Bazley against Temple for masses 3/2, 1 and ∞ and charges −1, −1 and 6

In the 3D continuum (ħ = 1), three particles with masses 3/2, 1 and ∞ and charges −1, −1 and 6 have
H = p₁²/3 + p₂²/2 + 1/r₁₂ − 6/r₁₃ − 6/r₂₃.
E is the bottom of the spectrum, with particle 3 fixed.

Final and intermediate bounds are rounded outwards (lower ones down, upper ones up). Gaps come from the printed bounds.

1. Bazley's projection. Without 1/r₁₂ the ground state is exp(−9r₁₃ − 6r₂₃), at −27 − 18 = −45, and the next level is 27/2 higher. That alone gives E ≥ −45. The bare ground state has ⟨r₁₂⟩ = 3/18 + 3/12 − (3·9² + 7·9·6 + 3·6²)/(2·15³) ≤ 0.3087, so by Cauchy–Schwarz 1/r₁₂ is at least 1/0.3087 times its projector. That lifts this one state and leaves the next level where it is.
E ≥ −45 + min(1/0.3087, 27/2) ≥ −41.761. It also shows that H's second level is at least −31.5.

2. Unscreened exponents. For ψ = exp(−9r₁₃ − 6r₂₃),
Hψ/ψ = −45 + 1/r₁₂.
1/r₁₃ has mean and standard deviation 9, and 1/r₂₃ has 6, independently. Particle 2's cloud has the potential 1/r − (6 + 1/r)e^(−12r), and ⟨1/r₁₂²⟩ = ∫k dk/((1 + k²/324)(1 + k²/144))².
⟨1/r₁₂⟩ = 9·6·(9² + 3·9·6 + 6²)/15³ = 4.464
⟨1/r₁₂²⟩ = 2·54²·117/45² − 8·54⁴·ln(9/6)/45³ ≈ 34.2819, so Var(1/r₁₂) ≈ 14.355
⟨1/(r₁₂r₁₃)⟩ = 9²·6·21/15² = 45.36, so their covariance is about 5.184
⟨1/(r₁₂r₂₃)⟩ = 6²·9·24/15² = 34.56, so their covariance is about 7.776
H's mean is −45 + 4.464, or −40.536, so E ≤ −40.536. Its variance, about 14.355, is at most 14.36.
Temple's inequality, mean − variance/(second level − mean), gives E ≥ −40.536 − 14.36/(40.536 − 31.5) ≥ −42.126.

3. Screened exponents. For ψ = exp(−8.8r₁₃ − 5.5r₂₃),
Hψ/ψ = −24563/600 − 2/(15r₁₃) − 0.5/r₂₃ + 1/r₁₂.
1/r₁₃ has mean and standard deviation 8.8, and 1/r₂₃ has 5.5, independently.
⟨1/r₁₂⟩ = 8.8·5.5·(8.8² + 3·8.8·5.5 + 5.5²)/14.3³ ≈ 4.18571
⟨1/r₁₂²⟩ = 2·48.4²·107.69/47.19² − 8·48.4⁴·ln(8.8/5.5)/47.19³ ≈ 30.2204, so Var(1/r₁₂) ≈ 12.700
⟨1/(r₁₂r₁₃)⟩ = 8.8²·5.5·19.8/14.3² ≈ 41.2402, so their covariance is about 4.4060
⟨1/(r₁₂r₂₃)⟩ = 5.5²·8.8·23.1/14.3² ≈ 30.0710, so their covariance is about 7.0496
H's mean is −24563/600 − (2/15)·8.8 − 0.5·5.5 + 4.18571, between −40.676 and −40.675, so E ≤ −40.675. Its variance, about ((2/15)·8.8)² + (0.5·5.5)² + 12.700 − (4/15)·4.4060 − 7.0496, is at most 13.42.
Temple's inequality gives E ≥ −40.676 − 13.42/(40.675 − 31.5) ≥ −42.139.

4. Retuned exponents, aimed at Temple's bound. For ψ = exp(−8.9r₁₃ − 5.8r₂₃),
Hψ/ψ = −12967/300 − 1/(15r₁₃) − 0.2/r₂₃ + 1/r₁₂.
1/r₁₃ has mean and standard deviation 8.9, and 1/r₂₃ has 5.8, independently.
⟨1/r₁₂⟩ = 8.9·5.8·(8.9² + 3·8.9·5.8 + 5.8²)/14.7³ ≈ 4.350414
⟨1/r₁₂²⟩ = 2·51.62²·112.85/45.57² − 8·51.62⁴·ln(8.9/5.8)/45.57³ ≈ 32.58854, so Var(1/r₁₂) ≈ 13.662
⟨1/(r₁₂r₁₃)⟩ = 8.9²·5.8·20.5/14.7² ≈ 43.58401, so their covariance is about 4.8653
⟨1/(r₁₂r₂₃)⟩ = 5.8²·8.9·23.6/14.7² ≈ 32.69816, so their covariance is about 7.4658
H's mean is −12967/300 − (1/15)·8.9 − 0.2·5.8 + 4.350414, between −40.627 and −40.626, so E ≤ −40.626. Its variance, about ((1/15)·8.9)² + (0.2·5.8)² + 13.662 − (2/15)·4.8653 − 0.4·7.4658, is at most 11.73.
Temple's inequality gives E ≥ −40.627 − 11.73/(40.626 − 31.5) ≥ −41.913.

Result: −41.761 ≤ E ≤ −40.675. Relative to the trial state's total binding, 40.675, the gaps are 10.6% (no repulsion), 2.7% (Bazley), 3.6% (Temple, unscreened exponents), 3.6% (Temple, screened exponents) and 3.0% (Temple, retuned exponents). A large basis gives −40.738 (uncertified), 1.023 above the lower bound and 0.063 below the upper. By Eckart's inequality, the ground state's weight in exp(−8.8r₁₃ − 5.5r₂₃) is at least (40.675 − 31.5)/(41.761 − 31.5) ≥ 0.89.

Second case. Three particles with masses 3/2, 1 and ∞ and charges −1/2, −1 and 6 have
H = p₁²/3 + p₂²/2 + 1/(2r₁₂) − 3/r₁₃ − 6/r₂₃.

1. Bazley's projection. Without 1/(2r₁₂) the ground state is exp(−9r₁₃/2 − 6r₂₃), at −27/4 − 18 = −99/4, and the next level is 81/16 higher. That alone gives E ≥ −24.75. The bare ground state has ⟨r₁₂⟩ = 3/9 + 3/12 − (3·(9/2)² + 7·(9/2)·6 + 3·6²)/(2·(21/2)³) ≤ 0.4289, so by Cauchy–Schwarz 1/(2r₁₂) is at least (1/2)/0.4289 times its projector.
E ≥ −99/4 + min((1/2)/0.4289, 81/16) ≥ −23.585. It also shows that H's second level is at least −19.688.

2. Unscreened exponents. For ψ = exp(−4.5r₁₃ − 6r₂₃),
Hψ/ψ = −24.75 + 1/(2r₁₂).
1/r₁₃ has mean and standard deviation 4.5, and 1/r₂₃ has 6, independently. Particle 2's cloud has the potential 1/r − (6 + 1/r)e^(−12r), and ⟨1/r₁₂²⟩ = ∫k dk/((1 + k²/81)(1 + k²/144))².
⟨1/r₁₂⟩ = 4.5·6·(4.5² + 3·4.5·6 + 6²)/10.5³ ≈ 3.20117
⟨1/r₁₂²⟩ = 2·27²·56.25/15.75² − 8·27⁴·ln(6/4.5)/15.75³ ≈ 17.5605, so Var(1/r₁₂) ≈ 7.3130
⟨1/(r₁₂r₁₃)⟩ = 4.5²·6·16.5/10.5² ≈ 18.1837, so their covariance is about 3.7784
⟨1/(r₁₂r₂₃)⟩ = 6²·4.5·15/10.5² ≈ 22.0408, so their covariance is about 2.8338
H's mean is −24.75 + (1/2)·3.20117, between −23.150 and −23.149, so E ≤ −23.149. Its variance, about (1/4)·7.3130, is at most 1.829.
Temple's inequality, mean − variance/(second level − mean), gives E ≥ −23.150 − 1.829/(23.149 − 19.688) ≥ −23.679.

3. Screened exponents. For ψ = exp(−4.2r₁₃ − 5.9r₂₃),
Hψ/ψ = −23.285 − 0.2/r₁₃ − 0.1/r₂₃ + 1/(2r₁₂).
1/r₁₃ has mean and standard deviation 4.2, and 1/r₂₃ has 5.9, independently.
⟨1/r₁₂⟩ = 4.2·5.9·(4.2² + 3·4.2·5.9 + 5.9²)/10.1³ ≈ 3.049455
⟨1/r₁₂²⟩ = 2·24.78²·52.45/17.17² − 8·24.78⁴·ln(5.9/4.2)/17.17³ ≈ 15.96066, so Var(1/r₁₂) ≈ 6.6615
⟨1/(r₁₂r₁₃)⟩ = 4.2²·5.9·16/10.1² ≈ 16.32405, so their covariance is about 3.5163
⟨1/(r₁₂r₂₃)⟩ = 5.9²·4.2·14.3/10.1² ≈ 20.49494, so their covariance is about 2.5032
H's mean is −23.285 − 0.2·4.2 − 0.1·5.9 + (1/2)·3.049455, between −23.191 and −23.190, so E ≤ −23.190. Its variance, about (0.2·4.2)² + (0.1·5.9)² + (1/4)·6.6615 − 0.2·3.5163 − 0.1·2.5032, is at most 1.766.
Temple's inequality gives E ≥ −23.191 − 1.766/(23.190 − 19.688) ≥ −23.696.

4. Retuned exponents, aimed at Temple's bound. For ψ = exp(−4.35r₁₃ − 5.96r₂₃),
Hψ/ψ = −24.0683 − 0.1/r₁₃ − 0.04/r₂₃ + 1/(2r₁₂).
1/r₁₃ has mean and standard deviation 4.35, and 1/r₂₃ has 5.96, independently.
⟨1/r₁₂⟩ = 4.35·5.96·(4.35² + 3·4.35·5.96 + 5.96²)/10.31³ ≈ 3.127977
⟨1/r₁₂²⟩ = 2·25.926²·54.4441/16.5991² − 8·25.926⁴·ln(5.96/4.35)/16.5991³ ≈ 16.77999, so Var(1/r₁₂) ≈ 6.9957
⟨1/(r₁₂r₁₃)⟩ = 4.35²·5.96·16.27/10.31² ≈ 17.26215, so their covariance is about 3.6555
⟨1/(r₁₂r₂₃)⟩ = 5.96²·4.35·14.66/10.31² ≈ 21.31073, so their covariance is about 2.6680
H's mean is −24.0683 − 0.1·4.35 − 0.04·5.96 + (1/2)·3.127977, between −23.178 and −23.177, so E ≤ −23.177. Its variance, about (0.1·4.35)² + (0.04·5.96)² + (1/4)·6.9957 − 0.1·3.6555 − 0.04·2.6680, is at most 1.523.
Temple's inequality gives E ≥ −23.178 − 1.523/(23.177 − 19.688) ≥ −23.615.

Result: −23.585 ≤ E ≤ −23.190. Relative to the trial state's total binding, 23.190, the gaps are 6.7% (no repulsion), 1.7% (Bazley), 2.1% (Temple, unscreened exponents), 2.2% (Temple, screened exponents) and 1.8% (Temple, retuned exponents). A large basis gives −23.207 (uncertified). By Eckart's inequality, the ground state's weight in exp(−4.2r₁₃ − 5.9r₂₃) is at least (23.190 − 19.688)/(23.585 − 19.688) ≥ 0.89.